The mean repulsion in the lowest ⁴S° level of Fe²³⁺, from bounds on energies

Fe²³⁺ has three electrons around a clamped point nucleus of charge Z = 26. In the continuum, H = Σᵢ(pᵢ²/2 − 26/rᵢ) + Σᵢ<ⱼ 1/rᵢⱼ hartree. The sector ⁴S° has spin 3/2, L = 0 and odd parity, with multiplets at E₁ ≤ E₂ ≤ …. Enclose the mean of A = Σᵢ<ⱼ 1/rᵢⱼ in the exact state at E₁.

Bounds are rounded outwards (lower ones down, upper ones up), with the last percentage rounded down. Widths and that percentage come from the printed numbers.

Let E(s) be the lowest ⁴S° level of H + sA. Using the exact state as a trial function for it gives E(s) ≤ E₁ + s⟨A⟩. So an upper bound on E₁ and a lower bound on E(s) confine ⟨A⟩, from below if s > 0 and from above if s < 0. With 300 Gaussians exp(−Σ aᵢⱼ rᵢ·rⱼ) times u·(v × w), with u, v and w linear in the rᵢ, projected on ⁴S°, E₁ ≤ −240.90910242. That state has ⟨A⟩ = 12.385, which isn't a bound. A separate calculation gives E₁ ≥ −240.910 and E₂ ≥ −197.464.

The free step is s = −1, where the sector begins with 2p³ at −253.5. It gives ⟨A⟩ ≤ 12.591. For comparison, unscreened orbitals (2p³) have, in Slater integrals, 3F⁰(2p,2p) − 3F²(2p,2p)/5 = (279/512 − 27/512)Z ≈ 0.4922Z = 12.797.

Smaller steps need Temple's inequality, and so a lower bound ρ on the second level of H + sA. For s > 0, A ≥ 0 lets ρ stay at −197.464. For s < 0, H + sA = (1 − |s|)H + |s|(H − A), so ρ = −197.464(1 − |s|) − 253.5|s| will do. We reoptimize the Gaussians for each s, and use the form of the inequality that weights the residual by inverse kinetic energy, in ball arithmetic. The sixth column is the width of E(s)'s enclosure divided by the size of s.
s | ρ | E(s) ≤ | E(s) ≥ | ⟨A⟩ | width per step | seconds
−0.3 | −214.275 | −244.64314792 | −244.64315130 | ≤ 12.4469 | 1.1×10⁻⁵ | 16
−0.1 | −203.068 | −242.14967145 | −242.14967414 | ≤ 12.4058 | 2.7×10⁻⁵ | 16
−0.03 | −199.146 | −241.28084140 | −241.28084395 | ≤ 12.39139 | 8.5×10⁻⁵ | 17
−0.01 | −198.025 | −241.03297430 | −241.03297681 | ≤ 12.38744 | 2.5×10⁻⁴ | 17
0.01 | −197.464 | −240.78527166 | −240.78527416 | ≥ 12.38282 | 2.5×10⁻⁴ | 18
0.03 | −197.464 | −240.53773346 | −240.53773597 | ≥ 12.37888 | 8.4×10⁻⁵ | 17
0.1 | −197.464 | −239.67264461 | −239.67264718 | ≥ 12.3645 | 2.6×10⁻⁵ | 15
0.3 | −197.464 | −237.21205802 | −237.21206089 | ≥ 12.3234 | 9.6×10⁻⁶ | 17

The best steps are 0.01 and −0.01, so 12.38282 ≤ ⟨A⟩ ≤ 12.38744, a width of 0.037% of 12.385. At s = 0 the same inequality gives E₁ ≥ −240.90910491, a width of only 2.5×10⁻⁶. The upper bounds at s = 0 and ±0.3 bend as −0.21s², so a step costs about 0.21|s| + 2.5×10⁻⁶/|s|. That is least at |s| = 0.0035, where the two sides add up to 0.0029, against the actual 0.0046.

With −240.90910491 ≤ E₁ ≤ −240.90910242, the virial theorem 2E₁ = ⟨A⟩ − 26⟨Σ1/rᵢ⟩ puts ⟨Σ1/rᵢ⟩ in [19.00773, 19.00791], against 19.50 without repulsion. By Jensen's inequality the mean distance between two electrons is at least 3/12.38744 ≥ 0.242, and the trial state's is 0.287. The unscreened 12.797 is at least 3.3% too high.